Sums of squares for the gap of a spin-2 chain with a deformed double valence bond

On an infinite chain with the spin-2 states |2⟩, |1⟩, |0⟩, |−1⟩, |−2⟩, Ω has amplitudes ⋯A(s₁)A(s₂)⋯, where
A(2) = [[0,0,6], [0,0,0], [0,0,0]]
A(1) = [[0,3,0], [0,0,−3], [0,0,0]]
A(0) = [[1,0,0], [0,−2,0], [0,0,1]]
A(−1) = [[0,0,0], [−1,0,0], [0,1,0]]
A(−2) = [[0,0,0], [0,0,0], [1,0,0]]
In H = Σhᵢ, each h = 2P₁ + P₂ + P₃ + P₄ + P₅ + 2P₆ acts on 2 adjacent sites. The P's project on the spans of these orthogonal vectors (squared norms in brackets):
P₁: φ₁ = |2,2⟩ (1); φ₂ = |2,1⟩ (1); φ₃ = |1,2⟩ (1); φ₄ = |−1,−2⟩ (1); φ₅ = |−2,−1⟩ (1); φ₆ = |−2,−2⟩ (1)
P₂: φ₇ = |2,0⟩ − |0,2⟩ (2); φ₈ = 3|2,0⟩ + 4|1,1⟩ + 3|0,2⟩ (34)
P₃: φ₉ = 2|2,−1⟩ + 2|1,0⟩ − |−1,2⟩ (9); φ₁₀ = |2,−1⟩ − 8|1,0⟩ − 18|0,1⟩ − 14|−1,2⟩ (585)
P₄: φ₁₁ = |2,−2⟩ + 2|1,−1⟩ − 2|−1,1⟩ − |−2,2⟩ (10); φ₁₂ = |2,−2⟩ + 4|1,−1⟩ + 6|0,0⟩ + 4|−1,1⟩ + |−2,2⟩ (70)
P₅: φ₁₃ = |1,−2⟩ + |0,−1⟩ − |−1,0⟩ − |−2,1⟩ (4); φ₁₄ = |1,−2⟩ + 3|0,−1⟩ + 3|−1,0⟩ + |−2,1⟩ (20)
P₆: φ₁₅ = |0,−2⟩ + |−1,−1⟩ (2); φ₁₆ = |0,−2⟩ − |−1,−1⟩ − 2|−2,0⟩ (6)
Bound the bulk gap Δ.

All bounds are rounded outwards (lower ones down, upper ones up). The percentage after “at least” comes from the printed bounds, and is rounded down.

The entries of A(s₁)A(s₂) give the 2-site states that occur in Ω:
(1,1): 6|2,−2⟩ − 3|1,−1⟩ + |0,0⟩
(1,2): 6|2,−1⟩ − 6|1,0⟩ + 3|0,1⟩
(1,3): 6|2,0⟩ − 9|1,1⟩ + 6|0,2⟩
(2,1): −3|1,−2⟩ + 2|0,−1⟩ − |−1,0⟩
(2,2): −3|1,−1⟩ + 4|0,0⟩ − 3|−1,1⟩
(2,3): −3|1,0⟩ + 6|0,1⟩ − 6|−1,2⟩
(3,1): |0,−2⟩ − |−1,−1⟩ + |−2,0⟩
(3,2): |0,−1⟩ − 2|−1,0⟩ + 3|−2,1⟩
(3,3): |0,0⟩ − 3|−1,1⟩ + 6|−2,2⟩
They span 9 of 25 dimensions. Products of length 2 span all 3×3 matrices and 3 sites have exactly 9 zero-energy states. So on any longer stretch those differ only by their end indices, and Ω is the infinite chain's only one.

The transfer map E(X) = ΣA(s)XA(s)ᵀ is [[1,9,36], [1,4,9], [1,1,1]] on X₁₁,X₂₂,X₃₃, [[−2,−9], [−1,−2]] on X₁₂,X₂₃ (likewise transposed) and 1 on X₁₃ (likewise transposed). From (x + 5)²(x − 1)⁴(x³ − 6x² − 45x + 41) = 0 its top eigenvalue is λ = 10.07, with left eigenvector L = diag(1, 2.557, 6.509) and right R = diag(1, 0.3928, 0.1536). The next in modulus is −5, so the correlation length is 1.43.

Upper bound. Superpose, with phases zˣ = e^(ikx), the states in which site x has B in place of A, where B(2) = 4e₁₃, B(1) = 2e₁₂, B(0) = −e₃₃, B(−1) = −e₃₂, B(−2) = −e₃₁ in matrix units eᵢⱼ. A term of H feels only the copies with B under it, and each φ with N ≠ 0 contributes (from unrounded λ, L and R, here and below):
φ | N = ⟨φ|BA + zAB⟩ | weight × tr(N†LNR)/‖φ‖²
φ₇ | (4−10z)e₁₃ | 8.911 − 6.145 cos k
φ₈ | (−12−6z)e₁₃ | 0.8133 + 0.6507 cos k
φ₉ | −12ze₁₂ + 10ze₂₃ | 10.65
φ₁₀ | (36−42z)e₁₂ + 32ze₂₃ | 2.742 − 2.030 cos k
φ₁₁ | −6ze₁₁ + 10ze₂₂ − 4ze₃₃ | 15.24
φ₁₂ | (−4−6z)e₁₁ + 4ze₂₂ − 2ze₃₃ | 1.030 + 0.6857 cos k
φ₁₃ | 3ze₂₁ − 3ze₃₂ | 11.51
φ₁₄ | 3ze₂₁ − ze₃₂ | 1.278
φ₁₅ | −ze₃₁ | 6.509
φ₁₆ | −ze₃₁ | 2.170
The sum 60.85 − 6.839 cos k, over λ²tr(LR) = 304.4, is the energy per site: 0.2224 at k = π. Less their component −0.133 along Ω, copies 0,1,2,3 sites apart overlap by 0.448, −0.236, 0.115, −0.0558, and the Fourier sum of all overlaps is the squared norm per site, 1.367. So Δ ≤ 0.163. The single mode Σₓe^(ikx)(Oₓ − ⟨O⟩)Ω with O = Sᶻ and k = π gives 0.163. Optimizing B on 1, 2, 3 sites (36, 180, 900 parameters, 5 s) gives Δ ≤ 0.153, 0.129, 0.125 at k = π.

Lower bounds. Let εₘ be the least nonzero level of m consecutive terms with open ends. Terms more than 1 apart commute, so their products are ≥ 0, and ‖h‖ ≤ 2. Squaring the block and adding its translates, as Knabe did, then gives Δ ≥ (mεₘ − 2)/(m − 1), which no length below makes positive. More flexibly, a semidefinite program makes Σᵢⱼhᵢhⱼ/(m − |i − j|) − γΣhᵢ/m + Y⊗1 − 1⊗Y ≥ 0 on the block, where Y acts on the excited states of m − 1 terms, within each class of strings that they connect. Over all translates Y cancels and only distant products are missing, so H² ≥ γH and Δ ≥ γ.
m | largest matrix | εₘ ≥ | unknowns in Y | γ | seconds
2 | 19 | 0.1573 | 21 | fails (≈ −1.0) | 0.05
3 | 85 | 0.1660 | 768 | fails (≈ −0.031) | 0.6
4 | 381 | 0.1503 | – | not run | 0.4

So Δ ≤ 0.125, and none of these lower bounds is positive. The level ε₄ exceeds Δ by at least 20%. A ring of 6 sites has gap 0.110 (uncertified).